Which operators carry a lower bound: one C–H σ bond and one C–O σ bond of the molecule C₂H₅FO (SMILES COCF)

The molecule C₂H₅FO (SMILES COCF, with its heavy atoms numbered from the left). Bond lengths in Å: C1–O 1.42; C1–H5 1.09. We keep 4 electrons in 4 atom-centred combinations of RHF/6-31G orbitals, and freeze the other 30. They are 1 = sp(C1→O), 2 = sp(O→C1), 3 = sp(C1→H5), 4 = s(H5).

Let a_p and b_p remove an up and a down electron from orbital p, and E_pq = a_p†a_q + b_p†b_q. Then H = Σ h_pq E_pq + ½ Σ (pq|rs) (E_pq E_rs − δ_qr E_ps) is defined by these rounded integrals, with h_pq = h_qp and (pq|rs) = (qp|rs) = (rs|pq). Any others are set to zero. That can drop small repulsion integrals, apart from their mean field, which we add to h. With that and the rounding, this H is only a model of the active space. Energies are in millihartree.
h11 = −1935, h22 = −2135, h33 = −1936, h44 = −1498, h12 = −494, h13 = −134, h14 = −57, h23 = −52, h24 = −30, h34 = −416
(11|11) = 742, (11|22) = 518, (11|33) = 639, (11|44) = 373, (22|22) = 1041, (22|33) = 387, (22|44) = 271, (33|33) = 798, (33|44) = 493, (44|44) = 823
(12|12) = 15, (13|13) = 66, (14|14) = 5, (23|23) = 3, (34|34) = 14
(11|12) = 25, (11|13) = 30, (11|14) = 15, (11|23) = 3, (11|34) = −19, (22|12) = 6, (22|13) = 34, (22|14) = 12, (22|23) = −23, (22|34) = −7, (33|13) = 27, (33|14) = 5, (33|23) = 11, (33|34) = 2, (44|13) = 22, (44|14) = −19, (44|23) = 7, (44|34) = 27
(12|13) = 6, (13|14) = −3, (13|23) = −3, (13|34) = 5, (14|34) = −2

E₀ is the lowest energy of this finite-basis H for N↑ = 2 up and N↓ = 2 down electrons. Write u_p = a_p†a_p and d_p = b_p†b_p for the occupations. ⟨H⟩ is linear in the moments, the expectation values of normal-ordered products, which make up the reduced density matrices (RDMs). As H is real, we can take the state to be real, so that a product and its adjoint have the same moment. We also average every state over exchanging up and down, so that ⟨d1⟩ = ⟨u1⟩ and so on. Minimizing ⟨H⟩ over all values of the moments that meet a chosen set of necessary conditions is a semidefinite program, and gives a lower bound (the variational 2-RDM method, or bootstrap).

The N-representability conditions that we impose are:
- Sum rules: ⟨(N↑ − 2)X⟩ = ⟨(N↓ − 2)X⟩ = 0, where X is 1, a_p†a_q or b_p†b_q.
- Box bounds: a product of occupations has a moment between 0 and 1, and any other moment is within ±0.5.
- ⟨A†A⟩ ≥ 0 for each single operator A that is a product of one or two creators or annihilators.
- The square O†O has ⟨O†O⟩ ≥ 0 for every real combination O of the operators in a chosen basis, so that their moment matrix ⟨A†B⟩ is positive semidefinite. It has a block for each way of changing N↑ and N↓, up to exchanging them: a†a (with b†b and 1), a†b, aa, ba, a†a†, a†b†, a and a†. Complete blocks give the P (pair), Q (hole pair) and G (particle–hole) conditions.

This H is small enough to diagonalize, so we do that first. To make a trial state, we take the main kets of the exact lowest state, and optimize and round their amplitudes. This trial state, which we don't normalize, gives an upper bound. In its kets, pq creates the singlet pair a_p†b_q† + a_q†b_p†, and pp creates a_p†b_p†.
ψ = 200|22 33⟩ + 197|22 34⟩ + 174|12 34⟩ + 164|12 33⟩ + 133|22 44⟩ + 123|12 44⟩ + 101|11 34⟩ + 92|11 33⟩ + 77|11 44⟩ − 7|11 22⟩ + 6|13 24⟩ − 4|11 24⟩ − 3|24 33⟩ − 2|11 23⟩ − 2|13 22⟩
Its energy is U ≈ −6385.940, and its correlation energy, counted from the determinant of its most occupied natural orbitals, is 32. The orbitals hold 0.73, 1.27, 1.13 and 0.87 electrons. By the gap we mean U minus the lower bound, and by a gain or loss a rise or fall of the lower bound. We also use E₀ to judge our progress and decide when to stop.

We start with all 101 operators in the basis. The bound is then −6387.079, and the gap is 1.139. Adding the T1 and T2 conditions as well, ⟨O†O + OO†⟩ ≥ 0 for every cubic O, would leave 0.127. The question is which of our operators the bound needs, if we let the gap grow to a limit of about 5.2. Choices are made before rounding, and ties or very near ties are broken arbitrarily. Gains, losses and computed bounds follow from the rounded gaps, so a very small gain or loss shows as zero. Moments, matrix entries, weights and other diagnostics are each rounded from unrounded values, so they can disagree in the last digits, or show as zero when small. Numbers are computed in floating point unless they are called proved. Proved bounds are rounded outwards, and the windows between them come from the printed numbers, as do percentages. By the minimizer we mean the optimal moments, taken near their analytic centre if they aren't unique.

Leaving aside the smallest blocks:
block | operators | gap without it | gap with no other block
a†a | 33 | 22.71 | 8.48
a†b | 16 | 3.89 | 174.0
aa | 6 | 1.139 | 1101
ba | 16 | 1.832 | 726
a†a† | 6 | 1.139 | 1101
a†b† | 16 | 2.005 | 578

The dual solution is a certificate: it writes ⟨H⟩ as the bound plus nonnegative terms, such as weighted squares. A term's slack is its value in ψ, so the slacks add up to the gap and show where the bound, or ψ, falls short. In a tight certificate, an operator's square can therefore have a large weight only if the operator nearly annihilates ψ. A certificate's split into squares isn't unique, so squares that we quote in different places can come from different splits.

These are some of the certificate's main squares:
weight | operator | slack
818 | d4 + 0.8 u4 + 0.65 d3 − 1.87 + … | 0.21
589 | u3 + 0.49 u1 + 0.44 d3 − 1.33 + … | 0.11
337 | d1 + 0.65 b2†b1 − 0.35 b1†b2 − 0.75 + … | 0.14
277 | u1 + 0.61 a2†a1 − 0.42 a1†a2 − 0.54 + … | 0.11
271 | d3 + 0.49 b4†b3 − 0.47 u4 − 0.42 b3†b4 + … | 0.11
207 | a3†b4 − 0.58 a3†b3 + 0.51 a4†b4 − 0.41 a4†b3 + … | 0.04
204 | b3a4 − 0.96 b4a3 + 0.04 b4a2 − 0.04 b1a2 + … | 0.06
The operator d1 − 0.8 b1†b2 takes an electron from the antibonding combination of sp(C1→O) and sp(O→C1), φ1 − 0.8φ2 (where φ_p is orbital p), which holds only 0.009 down electrons. So its square averages to only 0.014 in ψ, against 0.36 for d1 alone.
The operator u1 − 0.8 a1†a2 takes an electron from the antibonding combination of sp(C1→O) and sp(O→C1), φ1 − 0.8φ2, which holds only 0.009 up electrons. So its square averages to only 0.014 in ψ, against 0.36 for u1 alone.
The operator d3 − 1.1 b3†b4 takes an electron from the antibonding combination of sp(C1→H5) and s(H5), φ3 − 1.1φ4, which holds only 0.009 down electrons. So its square averages to only 0.020 in ψ, against 0.57 for d3 alone.

We first remove the whole of blocks a†a†, a and a†, which leaves a gap of 1.139. We then try removing each operator in turn, and drop a1†a4, u2, d2, b3†b2, b4†b1, a1†b4, a2†b3, a2†b4, a3†b2, a4†b1, a4†b2, a3a2, a4a2, a1†b3†, a2†b3†, a2†b4†, a3†b1† and a4†b1†, which add little. That leaves a gap of 1.165. From here we remove one operator at a time. Removing an operator is like adding an infinite ε to its diagonal entry in the moment matrix. As ε grows, the bound falls at the rate Z, the operator's diagonal entry in the certificate's Gram matrix. But Z shrinks as other operators take over, at first over the range r = −Z/(dZ/dε). So Zr is a rough guide to the loss. It is usually too low, and far too low if the others can't take over fully. One extra solve gives Z and r for every operator, from the interior-point solver's Hessian on the central path at a barrier weight of gap/200. The first time, we try every removal by solving again. After that we try the four with the least Zr, five at random, and those that lost least when last tried. We take the one that loses least, and the tables show it with a random sample of the others that we tried.

Next we remove these, with the gap after each: a1†b4† → 1.165; b2a1 → 1.170; a3†b1 → 1.174; a3†b2† → 1.184; a4†b2† → 1.184; a1†b2† → 1.193; a1†a2 → 1.202.

With 62 operators left, the gap is 1.202. We try 12 removals, and show 8.
operator | Z | r | Zr | loss
a2†a1 | 125 | 0.00029 | 0.036 | 0.098
a3†a2 | 17 | 0.0028 | 0.048 | 0.129
u3 | 758 | 0.00016 | 0.12 | 0.363
a1†b3 | 0.054 | 0.24 | 0.013 | 0.016
a3†b3 | 69 | 0.00013 | 0.009 | 0.035
a2a1 | 43 | 0.00035 | 0.015 | 0.335
a4a1 | 3.0 | 0.0052 | 0.016 | 0.022
b1a1 | 150 | 0.00037 | 0.056 | 0.460
We remove a1†b3, which moves an electron from sp(C1→H5) to sp(C1→O) and flips its spin.

With 61 operators left, the gap is 1.218. We try 9 removals, and show 5.
operator | Z | r | Zr | loss
b2†b1 | 409 | 0.00055 | 0.22 | 0.223
a3†b4 | 128 | 0.00029 | 0.037 | 0.380
a3a1 | 2.5 | 0.0065 | 0.016 | 0.023
a4a1 | 3.1 | 0.0051 | 0.016 | 0.023
b1a3 | 21 | 0.0016 | 0.034 | 0.037
We remove a3a1, which takes a pair from sp(C1→O) and sp(C1→H5).

Next we remove a4a1, which leaves a gap of 1.241.

With 59 operators left, the gap is 1.241. We try 13 removals, and show 7.
operator | Z | r | Zr | loss
a2†a3 | 5.0 | 0.0034 | 0.017 | 0.036
b4†b3 | 58 | 0.00027 | 0.016 | 0.024
a1†b1 | 246 | 0.00020 | 0.049 | 0.063
b3a2 | 10 | 0.0023 | 0.023 | 0.033
b4a4 | 123 | 0.00035 | 0.043 | 0.077
a2†b2† | 97 | 0.00017 | 0.016 | 0.140
a4†b3† | 87 | 0.00027 | 0.023 | 0.041
We remove b4†b3, which moves an electron from sp(C1→H5) to s(H5).

With 58 operators left, the gap is 1.265. We try 17 removals, and show 6.
operator | Z | r | Zr | loss
a2†a3 | 4.2 | 0.0033 | 0.014 | 0.024
a3†a1 | 29 | 0.0030 | 0.087 | 0.202
b4†b2 | 18 | 0.017 | 0.31 | 0.463
b3a2 | 11 | 0.0024 | 0.026 | 0.045
b1a3 | 25 | 0.0018 | 0.045 | 0.064
b1a4 | 23 | 0.0017 | 0.039 | 0.056
We remove a2†a3, which moves an electron from sp(C1→H5) to sp(O→C1).

With 57 operators left, the gap is 1.289. We try 10 removals, and show 8.
operator | Z | r | Zr | loss
a2†a1 | 118 | 0.00031 | 0.037 | 0.377
u3 | 652 | 0.00025 | 0.16 | 0.454
a3†b3 | 82 | 0.00014 | 0.011 | 0.073
b3a2 | 11 | 0.0025 | 0.028 | 0.047
b2a3 | 11 | 0.0025 | 0.028 | 0.044
b4a3 | 171 | 0.00010 | 0.017 | 0.034
b3a4 | 191 | 0.00010 | 0.019 | 0.039
a3†b4† | 67 | 0.00029 | 0.019 | 0.030
We remove a3†b4†, which puts a pair into sp(C1→H5) and s(H5). That makes a4†b3† matter more: its loss rises from 0.037 to 0.642.

With 56 operators left, the gap is 1.319. We try 13 removals, and show 7.
operator | Z | r | Zr | loss
b3†b4 | 67 | 0.00074 | 0.050 | 0.233
a2†b1 | 204 | 0.00026 | 0.053 | 0.561
a2†b2 | 102 | 0.00033 | 0.034 | 0.476
a2a1 | 46 | 0.00045 | 0.021 | 0.566
b2a3 | 11 | 0.0025 | 0.028 | 0.045
b4a3 | 130 | 0.00012 | 0.016 | 0.015
b2a4 | 14 | 0.0021 | 0.029 | 0.056
We remove b4a3, which takes a pair from sp(C1→H5) and s(H5).
The new minimizer has ⟨a3†b4†b3a4⟩ = 0.29155 (0.2894 in ψ; coefficient 28 in ⟨H⟩, counting every term with this moment), ⟨a1†b2†b3a4⟩ = 0.00624 (0.0033 in ψ; coefficient 0 in ⟨H⟩), ⟨u1d2⟩ = 0.2722, ⟨u2d2⟩ = 0.3630, ⟨u3d4⟩ = 0.29148, ⟨d2a1†a2⟩ = 0.31385 and ⟨a1†b2†b4a3⟩ = 0.00575. For O = b4a3 − b3a4 − 0.55 b1a2 + 0.48 b2a2,
⟨O†O⟩ = 2⟨u3d4⟩ + 0.3025⟨u1d2⟩ + 0.2304⟨u2d2⟩ − 2⟨a3†b4†b3a4⟩ − 1.1⟨a1†b2†b3a4⟩ + 1.1⟨a1†b2†b4a3⟩ − 0.528⟨d2a1†a2⟩ = 0.74894 (diagonal) − 0.74935 (cross terms) = −0.00041, against 0.00038 in ψ.

Next we remove b2a3, which leaves a gap of 1.384.

With 54 operators left, the gap is 1.384. We try 12 removals, and show 7.
operator | Z | r | Zr | loss
a4†b3 | 81 | 0.00056 | 0.045 | 0.566
b3a1 | 41 | 0.0030 | 0.12 | 0.093
b4a1 | 36 | 0.0029 | 0.10 | 0.062
b3a2 | 22 | 0.0034 | 0.075 | 0.063
b4a2 | 25 | 0.0038 | 0.10 | 0.059
b1a4 | 11 | 0.0016 | 0.018 | 0.037
b2a4 | 2.5 | 0.0064 | 0.016 | 0.032
We remove b2a4, which takes a pair from sp(O→C1) and s(H5).

Next we remove these, with the gap after each: b1a4 → 1.439; b3a2 → 1.489; b4a2 → 1.499; b2a2 → 1.543.

With 49 operators left, the gap is 1.543. We try 11 removals, and show 7.
operator | Z | r | Zr | loss
a4†a3 | 199 | 0.0075 | 1.5 | 2.22
b3†b1 | 36 | 0.0075 | 0.27 | 0.541
a4†b4 | 53 | 0.00033 | 0.017 | 5.34
a2a1 | 50 | 0.00043 | 0.022 | 0.558
b3a1 | 3.8 | 0.0083 | 0.032 | 0.088
b1a2 | 33 | 0.0014 | 0.046 | 0.676
b1a3 | 0.22 | 0.13 | 0.029 | 0.040
We remove b1a3, which takes a pair from sp(C1→O) and sp(C1→H5).

Next we remove b4a1, which leaves a gap of 1.675.

With 47 operators left, the gap is 1.675. We try 10 removals, and show 9.
operator | Z | r | Zr | loss
a1†a3 | 18 | 0.017 | 0.31 | 0.509
a3†a4 | 190 | 0.00075 | 0.14 | 4.78
b2†b4 | 19 | 0.0022 | 0.042 | 0.108
a2†b2 | 70 | 0.00038 | 0.027 | 3.42
a3†b3 | 114 | 0.00019 | 0.022 | 3.29
a4†b4 | 50 | 0.00038 | 0.019 | 5.30
a2a1 | 54 | 0.00045 | 0.024 | 0.551
b3a1 | 0.34 | 0.13 | 0.044 | 0.058
b4a4 | 66 | 0.00038 | 0.025 | 0.039
We remove b4a4, which takes a pair from s(H5). That makes the constant matter more: its loss rises from 1.86 to 11.03.
The new minimizer has ⟨a1†b1†b4a4⟩ = −0.00623 (−0.003 in ψ; coefficient 10 in ⟨H⟩), ⟨a1†b2†b4a4⟩ = 0.0056 (0.0023 in ψ; coefficient 0 in ⟨H⟩), ⟨u1d1⟩ = 0.0931, ⟨u1d2⟩ = 0.2722, ⟨u3d4⟩ = 0.2913, ⟨u4d4⟩ = 0.1429, ⟨d1a1†a2⟩ = 0.1586, ⟨d4a3†a4⟩ = 0.2038, ⟨a1†b1†b4a3⟩ = −0.0077 and ⟨a1†b2†b4a3⟩ = 0.0069. For O = b1a1 + 0.9 b4a4 − 0.6 b1a2 − 0.6 b3a4,
⟨O†O⟩ = ⟨u1d1⟩ + 0.81⟨u4d4⟩ + 0.36⟨u1d2⟩ + 0.36⟨u3d4⟩ + 1.8⟨a1†b1†b4a4⟩ − 1.2⟨d1a1†a2⟩ − 1.2⟨a1†b1†b4a3⟩ − 1.08⟨a1†b2†b4a4⟩ − 1.08⟨d4a3†a4⟩ + 0.72⟨a1†b2†b4a3⟩ = 0.41171 (diagonal) − 0.41348 (cross terms) = −0.00177, against 0.00083 in ψ.

Next we remove b3a1, which leaves a gap of 1.760.

With 45 operators left, the gap is 1.760. We try 13 removals, and show 8.
operator | Z | r | Zr | loss
1 | 3737 | 0.00039 | 1.5 | 11.10
b2†b3 | 56 | 0.0031 | 0.17 | 3.02
a2†b1 | 180 | 0.00055 | 0.10 | 0.882
a2†b2 | 60 | 0.00044 | 0.026 | 3.39
a4†b4 | 52 | 0.00049 | 0.025 | 5.28
a4a3 | 398 | 0.000080 | 0.032 | 0.517
a2†b2† | 177 | 0.00055 | 0.10 | 0.163
a4†b4† | 80 | 0.0011 | 0.088 | 0.224
We remove a2†b2†, which puts a pair into sp(O→C1). That makes the constant matter more: its loss rises from 11.10 to 75.4.
The new minimizer has ⟨a2†b2†b4a4⟩ = −0.009 (−0.001 in ψ; coefficient 0 in ⟨H⟩). For A = a2†b2†, B = a4†b3†, C = a4†b4† and D = a1†b1†,
⟨A†A⟩ = 1 − 2⟨u2⟩ + ⟨u2d2⟩ = 0.0922
⟨A†B⟩ = ⟨a2†b2†b4a3⟩ = −0.0040, ⟨B†B⟩ = 1 − ⟨u3⟩ − ⟨u4⟩ + ⟨u3d4⟩ = 0.291
⟨A†C⟩ = ⟨a2†b2†b4a4⟩ = −0.0091, ⟨B†C⟩ = −⟨a3†a4⟩ + ⟨d4a3†a4⟩ = −0.2821, ⟨C†C⟩ = 1 − 2⟨u4⟩ + ⟨u4d4⟩ = 0.274
⟨A†D⟩ = ⟨a1†b1†b2a2⟩ = 0.1826, ⟨B†D⟩ = ⟨a1†b1†b4a3⟩ = −0.0078, ⟨C†D⟩ = ⟨a1†b1†b4a4⟩ = −0.0064, ⟨D†D⟩ = 1 − 2⟨u1⟩ + ⟨u1d1⟩ = 0.363
So O = A + 0.8B + 0.8C − 0.5D has ⟨O†O⟩ = −0.0087, against 0.00070 in ψ.

Next we remove a4†b4†, which leaves a gap of 2.142.

With 43 operators left, the gap is 2.142. We try 10 removals, and show 8.
operator | Z | r | Zr | loss
a1†a3 | 16 | 0.012 | 0.19 | 0.487
u3 | 580 | 0.00027 | 0.16 | 20.19
b3†b4 | 138 | 0.0014 | 0.19 | 0.477
a2†b2 | 77 | 0.00063 | 0.049 | 3.39
a4†b4 | 55 | 0.00068 | 0.037 | 5.35
a2a1 | 37 | 0.0013 | 0.048 | 0.537
a4a3 | 396 | 0.00016 | 0.063 | 0.537
a3†b3† | 120 | 0.0010 | 0.12 | 0.90
We remove b3†b4, which moves an electron from s(H5) to sp(C1→H5).
The new minimizer has ⟨a1†b3†b4a4⟩ = 0.010 (0.000 in ψ; coefficient −8 in ⟨H⟩) and ⟨d3a1†a4⟩ = −0.010 (−0.001 in ψ; coefficient 20 in ⟨H⟩). For A = a4†a1, B = a4†a2, C = b3†b4 and D = d3,
⟨A†A⟩ = ⟨u1⟩ − ⟨u1u4⟩ = 0.2042
⟨A†B⟩ = ⟨a1†a2⟩ − ⟨u4a1†a2⟩ = 0.2683, ⟨B†B⟩ = ⟨u2⟩ − ⟨u2u4⟩ = 0.3622
⟨A†C⟩ = ⟨a1†b3†b4a4⟩ = 0.0099, ⟨B†C⟩ = ⟨a2†b3†b4a4⟩ = 0.0057, ⟨C†C⟩ = ⟨u4⟩ − ⟨u3u4⟩ = 0.4343
⟨A†D⟩ = ⟨d3a1†a4⟩ = −0.0102, ⟨B†D⟩ = ⟨d3a2†a4⟩ = −0.0046, ⟨C†D⟩ = ⟨a3†a4⟩ = 0.4858, ⟨D†D⟩ = ⟨u3⟩ = 0.5650
So O = A − 0.7B − 0.6C + 0.54D has ⟨O†O⟩ = −0.0023, against 0.013 in ψ.

Next we remove these, with the gap after each: a2a1 → 3.09; a4a3 → 3.09; a1†a3 → 3.35; a2†a4 → 3.50; a4†b3† → 3.98; b3a4 → 4.29.

With 36 operators left, the gap is 4.29. We try 12 removals, and show 6.
operator | Z | r | Zr | loss
b2†b3 | 50 | 0.0050 | 0.25 | 6.10
b2†b4 | 31 | 0.0052 | 0.16 | 0.73
a3†b3 | 59 | 0.0014 | 0.083 | 25.36
a4†b4 | 62 | 0.0024 | 0.15 | 27.7
b1a1 | 306 | 0.0038 | 1.2 | 0.71
a3†b3† | 2.0 | 0.16 | 0.32 | 0.44
We remove a3†b3†, which puts a pair into sp(C1→H5).
The new minimizer has ⟨u1⟩ = 0.3675 (0.3648 in ψ) and ⟨a1†b1†b3a3⟩ = −0.026 (−0.004 in ψ; coefficient 132 in ⟨H⟩). For A = a2†b1†, B = a1†b1† and C = a3†b3†,
⟨A†A⟩ = 1 − ⟨u1⟩ − ⟨u2⟩ + ⟨u1d2⟩ = 0.2733
⟨A†B⟩ = −⟨a1†a2⟩ + ⟨d1a1†a2⟩ = −0.3131, ⟨B†B⟩ = 1 − 2⟨u1⟩ + ⟨u1d1⟩ = 0.3588
⟨A†C⟩ = ⟨a1†b2†b3a3⟩ = 0.003, ⟨B†C⟩ = ⟨a1†b1†b3a3⟩ = −0.026, ⟨C†C⟩ = 1 − 2⟨u3⟩ + ⟨u3d3⟩ = 0.14
So O = A + 0.9B + 0.1C has ⟨O†O⟩ = −0.0023, against 0.0024 in ψ.

Next we remove these, with the gap after each: a2†b1† → 4.84; a1†b1† → 4.84.

Every removal that we try now would take the gap past our limit, so we stop. A check of all the removals shows that the cheapest, of b4†b2, would raise it to 5.65. We end with these 33 operators, for which the bound is −6390.78 and the gap is 4.84:
Block a†a: all but a1†a2, a1†a3, a1†a4, u2, a2†a3, a2†a4, d2, b3†b2, b3†b4, b4†b1 and b4†b3
Block a†b: a1†b1, a1†b2, a2†b1, a2†b2, a3†b3, a3†b4, a4†b3, a4†b4
Block ba: b1a1, b1a2, b3a3

Losses don't add. Two operators that can stand in for each other lose more together than the sum, and two that need each other lose less. We try a random 40 of the 404 pairs that share an orbital or a block. These are the three that lose most relative to the sum, the two that lose least, and two more at random:
A | B | without A | without B | without both
u4 | b1†b4 | 240.8 | 14.78 | 256.4
b1†b2 | a1†b1 | 11.22 | 5.95 | 32.9
b1†b3 | b2†b3 | 6.35 | 7.75 | 22.95
b2†b1 | a1†b1 | 0.91 | 5.95 | 31.5
b3†b1 | b1a1 | 0.97 | 1.44 | 2.23
a1†b2 | b1a2 | 2.31 | 1.44 | 2.77
b1a1 | b3a3 | 1.44 | 1.44 | 1.44

The sum-of-squares certificate for the conditions that we chose, rounded to rational numbers and verified in exact arithmetic, proves E₀ ≥ −6390.79. These are some of its main squares:
weight | operator | slack
1057 | u4 + 0.67 d4 + 0.52 d3 − 1.37 + … | 0.60
735 | u3 + 0.6 d3 − 0.59 a3†a4 − 1.35 + … | 0.57
521 | a1†b1 − 0.72 a1†b2 + 0.47 a2†b1 − 0.1 a2†b2 + … | 0.33
317 | d1 + 0.58 b2†b1 + 0.39 d3 − 1.14 + … | 0.17
228 | a2†a1 + 0.7 u1 − 0.57 d4 − 0.54 d3 + … | 0.28
102 | b1†b3 + 0.87 b2†b3 + 0.76 d3 − 0.82 + … | 0.96
The operator u3 − 1.1 a3†a4 takes an electron from the antibonding combination of sp(C1→H5) and s(H5), φ3 − 1.1φ4, which holds only 0.009 up electrons. So its square averages to only 0.020 in ψ, against 0.57 for u3 alone.

With the trial state, we have proved −6390.79 ≤ E₀ ≤ −6385.94, a window of 4.85, or 15% of ψ's correlation energy. Our earlier diagonalization gave E₀ ≈ −6386.07, so the lower bound is off by 4.72 and the upper by 0.13.